Casimir bounds for spins 1 on a centred cube

All 9 sites have spin s = 1. H = Σ J Sᵢ·Sⱼ over 20 bonds:
J = 1 on the path 1–2–…–9, 1–4, 1–6, 1–9, 2–7, 2–9, 3–8, 3–9, 4–9, 5–8, 5–9, 6–9, 7–9
Bound E₀, the lowest of its 19,683 energies, by splitting H into solvable pieces.

Bounds are rounded outwards (lower ones down, upper ones up). Gaps, the slack and its shares come from the printed numbers.

If H is a sum of pieces, E₀ is at least the sum of their lowest eigenvalues. S(A) sums the spins on the sites A, so S(A)² = Σ s(s+1) + 2Σ Sᵢ·Sⱼ. Two such spins of sizes a and b, coupled to c (written a ⊗ b → c), have S(A)·S(B) = [c(c+1) − a(a+1) − b(b+1)]/2. Images are under the 48 symmetries generated by (1 2)(3 4)(5 8)(6 7), (1 2)(3 6)(4 7)(5 8) and (1 4 3 2)(5 8 7 6).

Minimizing each bond, E₀ ≥ −20×1×(1 + 1) = −40. That would need S₉·S(1…8) = −8×2 = −16, below its minimum −9.

A star is a site with some of its neighbours. A linear program shares the couplings among stars:
  0.5 S₉·S(1…8) ≥ −0.5×1×(8 + 1) = −4.5
  0.5 S₁·S(2,4,6,9) ≥ −0.5×1×(4 + 1) = −2.5 [8 images]
Pairs in several pieces get their full J: 2×0.5 = 1 on 1–2, 1–9 (and pairs equivalent by symmetry). So E₀ ≥ −4.5 − 8×2.5 = −24.5. No weights do better: ⟨Sᵢ·Sⱼ⟩ = −31/24 on 1–2, 1–4, 1–6, 2–3, 2–7, 3–4, 3–8, 4–5, 5–6, 5–8, 6–7, 7–8; −1.125 on 1–9, 2–9, 3–9, 4–9, 5–9, 6–9, 7–9, 8–9 obeys all such inequalities at this energy. But it makes S(1,2,9)² = 6 + 2×(−31/24 − 2×1.125) = −13/12, below its minimum 0.

Adding triangles:
  (1/3) S₁·S(2,4,6) ≥ −(1/3)×1×(3 + 1) = −4/3 [8 images]
  (1/6) S(1,2,9)² ≥ 0 [12 images]
Pairs in several pieces get their full J: 3×1/3 = 1 on 1–2, 1–9 (and pairs equivalent by symmetry). Subtract the squares' s(s+1) terms, 6×2 = 12. So E₀ ≥ −8×4/3 − 12 = −68/3. Bicliques such as S(1,3)·S(2,4,9) gain nothing.

S(A)², S(B)² and S(A)·S(B) commute, so mixed pieces are solvable too, bonded or not:
  S₉·S(1…8) + 0.375 S(1…8)² is least at 1 ⊗ 1 → 0: (−2) + 0.375×2 = −1.25
  −0.375 S₁·S(3,5,7,8) + 0.0625 S(3,5,7,8)² is least at 1 ⊗ 3 → 4: −0.375×3 + 0.0625×12 = −0.375 [8 images]
  −0.25 S₁·S₃ ≥ −0.25×1×1 = −0.25; likewise S₁·S₅, S₁·S₇, S₂·S₄, S₂·S₆, S₂·S₈, S₃·S₅, S₃·S₇, S₄·S₆, S₄·S₈, S₅·S₇ and S₆·S₈
Pairs in several pieces get their full J: 0.75 + 2×0.125 = 1 on 1–2; 0.75 + 2×0.125 − 0.25 − 2×0.375 = 0 on 1–3; 0.75 − 2×0.375 = 0 on 1–8 (and pairs equivalent by symmetry). Subtract the squares' s(s+1) terms, 5×2 = 10. So E₀ ≥ −1.25 − 8×0.375 − 12×0.25 − 10 = −17.25.

Any state's mean energy bounds E₀ from above. A collinear state with 2, 4, 6, 8 down frustrates 1–9, 3–9, 5–9, 7–9 and gives −16×1 + 4×1 = −12. In a coupled state Sᵢ acts as gᵢS(A) (projection theorem), with g = 1 at first. Joining A to B adds the energy K times the product S(A)·S(B), where K = Σ J gᵢgⱼ over the bonds between them:
  Align S(1,3,5,7) to 4: g = 1/4.
  Align S(2,4,6,8) to 4: g = 1/4.
  S(2,4,6,8) with S₉, 4 ⊗ 1 → 4: product (20 − 20 − 2)/2 = −1, K = 4×1×(1/4) = 1, energy −1; g scales by (20 − 1)/20 = 19/20 and 1/20.
  S(1,3,5,7) with S(2,4,6,8,9), 4 ⊗ 4 → 0: product (0 − 20 − 20)/2 = −20, K = 12×1×(19/80)×(1/4) + 4×1×(1/20)×(1/4) = 0.7625, energy −15.25.
So E₀ ≤ −1 − 15.25 = −16.25, with S = 0.

method | certified E₀ | relative gap to −16.796
20 bonds | ≥ −40.000 | 138%
+ 335 stars | ≥ −24.500 | 46%
+ 12 triangles | ≥ −22.667 | 35%
+ 50 bicliques | ≥ −22.667 | 35%
21 pieces as above | ≥ −17.250 | 2.7%
SDP, ⟨O†O⟩ ≥ 0 for O linear in the spins (4 moments, <0.1 s) | ≥ −25.334 | 51%
SDP, O quadratic (38 moments, <0.1 s) | ≥ −16.874 | 0.46%
collinear | ≤ −12.000 | 29%
coupled | ≤ −16.250 | 3.3%
diagonalization (blocks ≤ 750, 0.4 s) | −16.797 to −16.796 | 0

Uncertified ⟨Sᵢ·Sⱼ⟩, averaged over images, in the ground state (coupled state in brackets): −1.233 (−1.188) on 1–2, −0.250 (−0.250) on 1–9. The last split's slack, −16.796 + 17.25 = 0.454, divides among its pieces by how far their means in that state (from unrounded correlations) exceed their minima:
piece | mean | minimum | share with images
−0.375 S₁·S(3,5,7,8) + 0.0625 S(3,5,7,8)² | −0.339 | −0.375 | 63%
−0.25 S₁·S₃ | −0.2362 | −0.25 | 36%
S₉·S(1…8) + 0.375 S(1…8)² | −1.25 | −1.25 | 0%
Rounding makes the shares total 99%.

Diagonalization finds S = 0 for the ground state. It puts other total spins, led by 1, above −16.236, so at least 0.56 higher.